An organic radical with 8 nuclei, in a field

An electron spin 1/2 has H = 40 Sᶻ + Σ A S·I (model values, MHz) with 2 × ¹⁹F (I = 1/2, A = 15), 4 × ¹H (I = 1/2, A = 12) and 2 × ¹H (I = 1/2, A = −6). Bound the lowest energy E at M = Sᶻ + Σ Iᶻ = −5/2 and −1/2.

Bounds are rounded outwards (lower ones down, upper ones up), and the pieces' minima and the coefficients in Hψ/ψ are rounded down. Gains and percentages come from the printed bounds.

A star of bonds has no sign problem, so by Perron–Frobenius each group's total spin K is maximal in the lowest state, K = (1, 2, 1). Give each a piece A S·K + βSᶻ − μm, with m = Sᶻ + Kᶻ. These sum to H − μM if Σβ = 40 + 2μ, and then E ≥ μM + the sum of their minima. Their lower Breit–Rabi levels are −A/4 − μm − ½√(A²(K+½)² + 2Aβm + β²), or AK/2 ± β/2 − μm in the stretched states m = ±(K+½). With μ = 0, β = (23, 17, 0) gives E ≥ −22.326 − 24.220 − 3.000 = −49.546 at every M.

Barta's bound is E ≥ min Hψ/ψ for any ψ > 0, with the off-diagonal elements made negative. View a group as 2K qubits with n up, and take ψ = Π zⁿ. To the diagonal energy, flip-flops add −Σ|A|z(2K − n)/2 with the electron up, and −Σ|A|n/(2z) with it down.

M = −5/2. The basis state Sᶻ = −1/2, Kᶻ = (1, −2, −1) gives E ≤ −(40 + 15×1 − 12×2 + 6×1)/2 = −18.5. With μ = −5 the minima are:
  A = 15, β = 13.8, at m = −1/2: −3.75 − 2.5 − ½√(22.5² − 207 + 13.8²) ≥ −17.315
  A = 12, β = 25, at m = −3/2: −3 − 7.5 − ½√(30² − 900 + 25²) ≥ −23.000
  A = −6, β = −8.8, at m = −1/2: 1.5 − 2.5 − ½√(9² − 52.8 + 8.8²) ≥ −6.140
So E ≥ −17.315 − 23.000 − 6.140 + 12.5 = −33.955. With z = (1.06, 0.699, 0.171), Hψ/ψ is at least:
  electron up, Σn = 1: −30.202 + 15.45n₁ + 10.194n₂ − 2.487n₃, least at (0, 0, 1): −32.689
  electron down, Σn = 2: −3.5 − 14.576n₁ − 14.584n₂ − 14.544n₃, least at (0, 2, 0): −32.668
So E ≥ −32.689 by Barta. Diagonalizing 9 states certifies [−28.2818, −28.2817], with ⟨Kᶻ⟩ ≈ (−0.22, −1.05, −0.96).

M = −1/2. The basis state Sᶻ = −1/2, Kᶻ = (1, 0, −1) gives E ≤ −(40 + 15×1 + 6×1)/2 = −30.5. With μ = −4 the minima are:
  A = 15, β = 14, at m = 1/2: −3.75 + 2 − ½√(22.5² + 210 + 14²) ≥ −16.852
  A = 12, β = 25.4, at m = −1/2: −3 − 2 − ½√(30² − 304.8 + 25.4²) ≥ −22.610
  A = −6, β = −7.4, at m = −3/2 (stretched): −3 + 3.7 − 6 ≥ −5.300
So E ≥ −16.852 − 22.610 − 5.300 + 2 = −42.762. With z = (1.7, 1.4, 1), Hψ/ψ is at least:
  electron up, Σn = 3: −61.6 + 20.25n₁ + 14.4n₂, least at (0, 1, 2): −47.2
  electron down, Σn = 4: −3.5 − 11.912n₁ − 10.286n₂, least at (2, 2, 0): −47.896
So E ≥ −47.896 by Barta. Diagonalizing 17 states certifies [−38.2586, −38.2585], with ⟨Kᶻ⟩ ≈ (0.45, 0.38, −0.96).

Each bound's distance from the upper end of E's enclosure, relative to that end's gain below the basis state. The last two bounds optimize a log ψ that is quadratic in the n's:
M | gain | pieces | Barta | quadratic, lower | quadratic, upper
−5/2 | 9.7817 | 58% | 45% | −28.2818 (<0.01%) | −28.2817 (<0.01%)
−1/2 | 7.7585 | 58% | 124% | −38.39 (1.7%) | −38.2577 (0.010%)